An entropy bound for a polygonal well

(a) A particle in the plane has H = −∇² + N² (ħ²/2m = 1), where N = max[−3x − y, 3x − 3y, 2x + y, 3y − x]. Enclose its lowest energy E₀.
(b) As in (a), with N = max[−3x − y, 3x − 3y, 4x + y, 3y − x].
(c) As in (a), with N = max[3y − x, −3x − y, 3x − 3y, 6x + y].

Bounds are rounded outwards (lower ones down, upper ones up). Percentage gaps come from the rounded numbers as printed.

(a) Cut the polygon N ≤ 1 into triangles from the origin. The polygon's sides are
  −3x − y = 1 from (−2/5, 1/5) to (−1/6, −1/2): area 7/60, |∇N|² = 10
  3x − 3y = 1 from (−1/6, −1/2) to (4/9, 1/9): area 11/108, |∇N|² = 18
  2x + y = 1 from (4/9, 1/9) to (2/7, 3/7): area 5/63, |∇N|² = 5
  3y − x = 1 from (2/7, 3/7) to (−2/5, 1/5): area 4/35, |∇N|² = 10
So its area is A = 7/60 + 11/108 + 5/63 + 4/35 = 779/1890, and |∇N|² has the mean μ = (7/6 + 11/6 + 25/63 + 8/7)/(779/1890) = 8580/779.

The logarithmic Sobolev inequality and Gibbs's principle give βE₀ ≥ 2 + ln(πβ/Z) for every β > 0, where Z = ∫exp(−βN²) = A/β. The best β makes the right side 2. The logarithmic Sobolev bound is E₀ ≥ 2√(π/A) = 2√(1890π/779) = 6√163590·√π/779 > 5.52.

The state exp(−aN²/2) has the energy μa + 1/a. The best width of the trial state gives E₀ ≤ 2√μ = 2√(8580/779) = 4√1670955/779 < 6.64.

So 5.52 ≤ E₀ ≤ 6.64, a gap of 17% of the upper bound. A grid gives about 5.78 (uncertified).

(b) The polygon's sides are
  −3x − y = 1 from (−2/5, 1/5) to (−1/6, −1/2): area 7/60, |∇N|² = 10
  3x − 3y = 1 from (−1/6, −1/2) to (4/15, −1/15): area 13/180, |∇N|² = 18
  4x + y = 1 from (4/15, −1/15) to (2/13, 5/13): area 11/195, |∇N|² = 17
  3y − x = 1 from (2/13, 5/13) to (−2/5, 1/5): area 6/65, |∇N|² = 10
So its area is A = 7/60 + 13/180 + 11/195 + 6/65 = 79/234, and |∇N|² has the mean μ = (7/6 + 13/10 + 187/195 + 12/13)/(79/234) = 5088/395.

The logarithmic Sobolev bound is E₀ ≥ 2√(π/A) = 2√(234π/79) = 6√2054·√π/79 > 6.10.

The best width of the trial state gives E₀ ≤ 2√μ = 2√(5088/395) = 8√125610/395 < 7.18.

So 6.10 ≤ E₀ ≤ 7.18, a gap of 15% of the upper bound. A grid gives about 6.29 (uncertified).

(c) The polygon's sides are
  3y − x = 1 from (2/19, 7/19) to (−2/5, 1/5): area 8/95, |∇N|² = 10
  −3x − y = 1 from (−2/5, 1/5) to (−1/6, −1/2): area 7/60, |∇N|² = 10
  3x − 3y = 1 from (−1/6, −1/2) to (4/21, −1/7): area 5/84, |∇N|² = 18
  6x + y = 1 from (4/21, −1/7) to (2/19, 7/19): area 17/399, |∇N|² = 37
So its area is A = 8/95 + 7/60 + 5/84 + 17/399 = 403/1330, and |∇N|² has the mean μ = (16/19 + 7/6 + 15/14 + 629/399)/(403/1330) = 18580/1209.

The logarithmic Sobolev bound is E₀ ≥ 2√(π/A) = 2√(1330π/403) = 2√535990·√π/403 > 6.43.

The best width of the trial state gives E₀ ≤ 2√μ = 2√(18580/1209) = 4√5615805/1209 < 7.85.

So 6.43 ≤ E₀ ≤ 7.85, a gap of 18% of the upper bound. A grid gives about 6.73 (uncertified).